Ising model on the Lieb lattice, with J₁, J₂, J₃ and J₃″

The infinite Lieb lattice consists of the integer points (x, y) with no odd coordinate (type A) or one (type B), with metric R² = x² + y². Each site has a spin σ = ±1, and H = Σ J σᵢσⱼ, counting each pair once, with couplings labelled by symmetry class.

class | R² | example | pairs per site
1 | 1 | (0,0) to (1,0), A–B | 4/3
2 | 2 | (1,0) to (0,1), B–B | 4/3
3 | 4 | (0,0) to (2,0), A–A | 2/3
3″ | 4 | (0,1) to (2,1), B–B, no site at its midpoint | 2/3

Bound the ground-state energy per site, E₀, for (J₁, J₂, J₃, J₃″) = (−4, 1, 1, 1), (2, 1, 1, 1), (6, 3, −2, 1), (−20, 10, −4, 1) and (4, 1, 1, −1).

With spatial averages C = ⟨σᵢσⱼ⟩, the energy per site is E = (4/3)J₁C₁ + (4/3)J₂C₂ + (2/3)J₃C₃ + (2/3)J₃″C₃″. An inequality that holds in every state of a small cluster can be averaged over all the cluster's symmetry images. That makes it a linear constraint on these moments in any configuration, periodic or not. Below, a, b, c, … are the values on a cluster's sites, in order, and brackets give the classes of their pairs. Each step adds a constraint that the last optimum violates, and minimizes E again. The steps were picked from a wider search, with the final certificate known.

For (−4, 1, 1, 1), E = −(16/3)C₁ + (4/3)C₂ + (2/3)C₃ + (2/3)C₃″. Term by term, E ≥ −8 at the moments (C₁, C₂, C₃, C₃″) = (1, −1, −1, −1).
On the right triangle a (0,0), b (1,0), c (0,1) [ab, ac in class 1; bc in 2], ⟨(b+c−a)²⟩ = 3 − 4C₁ + 2C₂ ≥ 1, as the sum is odd, so L₁ = 1 − 2C₁ + C₂ ≥ 0. It was −2 at the last optimum; now linear programming gives E ≥ −16/3 at (1, 1, −1, −1).
On the straight row a (0,0), b (1,0), c (2,0) [ab, bc in 1; ac in 3], (a−b+c)² ≥ 1 gives L₂ = 1 − 2C₁ + C₃ ≥ 0. It was −2; now E ≥ −4 at (1, 1, 1, −1).
On (1,0), (0,1), (2,1) [ab, ac in 2; bc in 3″], (b+c−a)² ≥ 1 gives L₃ = 1 − 2C₂ + C₃″ ≥ 0. It was −2; now E ≥ −10/3 at (1/2, 0, 0, −1).
The certificate is E + 10/3 = 2L₁ + (2/3)L₂ + (1/3)L₃ + (1/3)(1 + C₃″), in which no term is negative. From above, a search of periodic cells suggests σ = −1 only at (0,0), (1,0), (3,0), (0,1), (0,2), (0,3), with periods (4,0), (0,4) (12-site 2×2 cell). Per cell 4 of 16, 8 of 16, 4 of 8 and 8 of 8 pairs are antiparallel, which matches the optimum, so E₀ = −10/3.
Relative to the ordering energy (a uniformly random configuration’s energy minus this one’s), 10/3, the gap went 140%, 60%, 20%, 0, and dropping one constraint reopens it to 100% (L₁), 20% (L₂) or 20% (L₃). For general couplings the multipliers are (−2J₁ − 2J₃)/3 on L₁, 2J₃/3 on L₂, (−J₁ − 2J₂ − J₃)/3 on L₃ and (J₁ + 2J₂ + J₃ + 2J₃″)/3 on (1 + C₃″). Varying J₃ alone, the proof holds for 0 ≤ J₃ ≤ 2. Below 0 the structure is beaten by σ = +1 everywhere, with moments (1, 1, 1, 1).

For (2, 1, 1, 1), E = (8/3)C₁ + (4/3)C₂ + (2/3)C₃ + (2/3)C₃″. With L₁ to L₃, E ≥ −16/3 at (−1, −1, −1, −1).
On the sites of L₁, (a+b+c)² ≥ 1 gives L₄ = 1 + 2C₁ + C₂ ≥ 0. It was −2; now E ≥ −8/3 at (−1/2, 0, −1, −1).
On the sites of L₂, (a+b+c)² ≥ 1 gives L₅ = 1 + 2C₁ + C₃ ≥ 0. It was −1, but (0, −1, −1, −1) still reaches −8/3.
On the sites of L₃, (a+b+c)² ≥ 1 gives L₆ = 1 + 2C₂ + C₃″ ≥ 0. It was −2; now E ≥ −2 at (−1/2, 0, 0, −1).
The certificate is E + 2 = (2/3)L₄ + (2/3)L₅ + (1/3)L₆ + (1/3)(1 + C₃″). Take σ = −1 only at (0,0), (2,1), (1,2), (3,2), (2,3), with periods (4,0), (0,4) (12-site 2×2 cell). Per cell 12 of 16, 8 of 16, 4 of 8 and 8 of 8 pairs are antiparallel, which matches the optimum, so E₀ = −2.
Relative to the ordering energy, 2, the gap went 167%, 33%, 33%, 0, and dropping one constraint reopens it to 33% (L₄), 33% (L₅) or 33% (L₆). In this structure (2,0) and (0,2) and their periodic copies can each change at no cost, and no two share a term, so the residual entropy is at least (1/6) ln 2 per site.

For (6, 3, −2, 1), E = 8C₁ + 4C₂ − (4/3)C₃ + (2/3)C₃″. With L₁ to L₆, E ≥ −6 at (−1/2, 0, 1, −1).
On the rectangle a (2,0), b (0,0), c (0,1), d (2,1) [bc, da in 1; ab in 3; cd in 3″], one of a = b, b ≠ c, c ≠ d, d ≠ a must fail. Their failure rates obey (1 − C₃)/2 + 2(1 + C₁)/2 + (1 + C₃″)/2 ≥ 1, or L₇ = 2 + 2C₁ − C₃ + C₃″ ≥ 0. It was −1; now E ≥ −50/9 at (−1/3, −1/3, 1, −1/3).
On (0,0), (2,0), (0,1) [ac in 1; ab in 3; bc in a further class 4, with R² = 5], (a−b+c)² ≥ 1 gives 1 + C₁ − C₃ − C₄ ≥ 0. On a (0,0), b (1,0), c (0,1), d (2,1), e (1,2) [ab, ac in 1; bc, bd, ce, de in 2; be, cd in 3″; ad, ae in 4], ⟨(a+b+c+d+e)²⟩ = 5 + 4C₁ + 8C₂ + 4C₃″ + 4C₄ ≥ 1, so 1 + C₁ + 2C₂ + C₃″ + C₄ ≥ 0. Adding these two cancels C₄ and leaves L₈ = 2 + 2C₁ + 2C₂ − C₃ + C₃″ ≥ 0. It was −2/3; now E ≥ −16/3 at (−1/2, 0, 1, 0).
The certificate is E + 16/3 = (10/3)L₄ + (1/3)L₇ + (1/3)L₈ + (2/3)(1 − C₃). Take σ = −1 only at (1,0), (0,1), (0,3), with periods (2,2), (2,−2) (6-site √2×√2 cell). Per cell 6 of 8, 4 of 8, 0 of 4 and 2 of 4 pairs are antiparallel, which matches the optimum, so E₀ = −16/3.
Relative to the ordering energy, 16/3, the gap went 13%, 4.2%, 0, and dropping one constraint reopens it to 63% (L₄), 4.2% (L₇) or 4.2% (L₈). The simpler choice of σ = −1 on type A and σ = +1 on type B has moments (−1, 1, 1, 1), so the certificate's nonzero term is L₈ = 2, and it lies (1/3)·2 = 2/3 above the lower bound.

For (−20, 10, −4, 1), E = −(80/3)C₁ + (40/3)C₂ − (8/3)C₃ + (2/3)C₃″. With L₁ to L₈, E ≥ −50/3 at (1/2, 0, 1, −1).
On the rectangle a (2,0), b (2,1), c (0,1), d (0,0) [ab, cd in 1; da in 3; bc in 3″], one of a = b, b ≠ c, c = d, d = a must fail. Their failure rates obey 2(1 − C₁)/2 + (1 + C₃″)/2 + (1 − C₃)/2 ≥ 1, or L₉ = 2 − 2C₁ − C₃ + C₃″ ≥ 0. It was −1; now E ≥ −146/9 at (1/3, −1/3, 1, −1/3).
On (0,0), (2,0), (0,1) [ac in 1; ab in 3; bc in 4], (b+c−a)² ≥ 1 gives 1 − C₁ − C₃ + C₄ ≥ 0. On a (0,0), b (1,0), c (0,1), d (2,1), e (1,2) [ab, ac in 1; bc, bd, ce, de in 2; be, cd in 3″; ad, ae in 4], ⟨(b+c+d+e−a)²⟩ = 5 − 4C₁ + 8C₂ + 4C₃″ − 4C₄ ≥ 1, so 1 − C₁ + 2C₂ + C₃″ − C₄ ≥ 0. Adding these two cancels C₄ and leaves L₁₀ = 2 − 2C₁ + 2C₂ − C₃ + C₃″ ≥ 0. It was −2/3; now E ≥ −16 at (1/2, 0, 1, 0).
The certificate is E + 16 = (38/3)L₁ + (1/3)L₉ + (1/3)L₁₀ + 2(1 − C₃). Take σ = −1 only at (0,1), with periods (2,2), (2,−2) (6-site √2×√2 cell). Per cell 2 of 8, 4 of 8, 0 of 4 and 2 of 4 pairs are antiparallel, which matches the optimum, so E₀ = −16.
Relative to the ordering energy, 16, the gap went 4.2%, 1.4%, 0, and dropping one constraint reopens it to 79% (L₁), 1.4% (L₉) or 1.4% (L₁₀). As C₁ = 1/2 − (1/2)L₁ − (1/4)L₉ + (1/4)L₁₀, any configuration within ε of E₀ has 1/2 − (3/4)ε ≤ C₁ ≤ 1/2 + (3/4)ε.

For (4, 1, 1, −1), E = (16/3)C₁ + (4/3)C₂ + (2/3)C₃ − (2/3)C₃″. With L₁ to L₁₀, E ≥ −4 at (−1, 1, 1, 1).
The certificate is E + 4 = (4/3)L₄ + (2/3)L₅ + (4/3)(1 + C₁) + (2/3)(1 − C₃″). Take σ = −1 on type A and σ = +1 on type B. Per cell 4 of 4, 0 of 4, 0 of 2 and 0 of 2 pairs are antiparallel, which matches the optimum, so E₀ = −4.
Relative to the ordering energy, 4, dropping one constraint reopens the gap to 33% (L₄) or 33% (L₅). For general couplings the multipliers are 4J₂/3 on L₄, 2J₃/3 on L₅, (4J₁ − 8J₂ − 4J₃)/3 on (1 + C₁) and −2J₃″/3 on (1 − C₃″). Varying J₃ alone, the proof holds for 0 ≤ J₃ ≤ 2. Above 2 the structure is beaten by σ = −1 only at (0,0), (1,0), (1,2), with periods (2,2), (2,−2) (6-site √2×√2 cell), with moments (0, −1, −1, 1).

The searches whose results were kept took 0.5 s.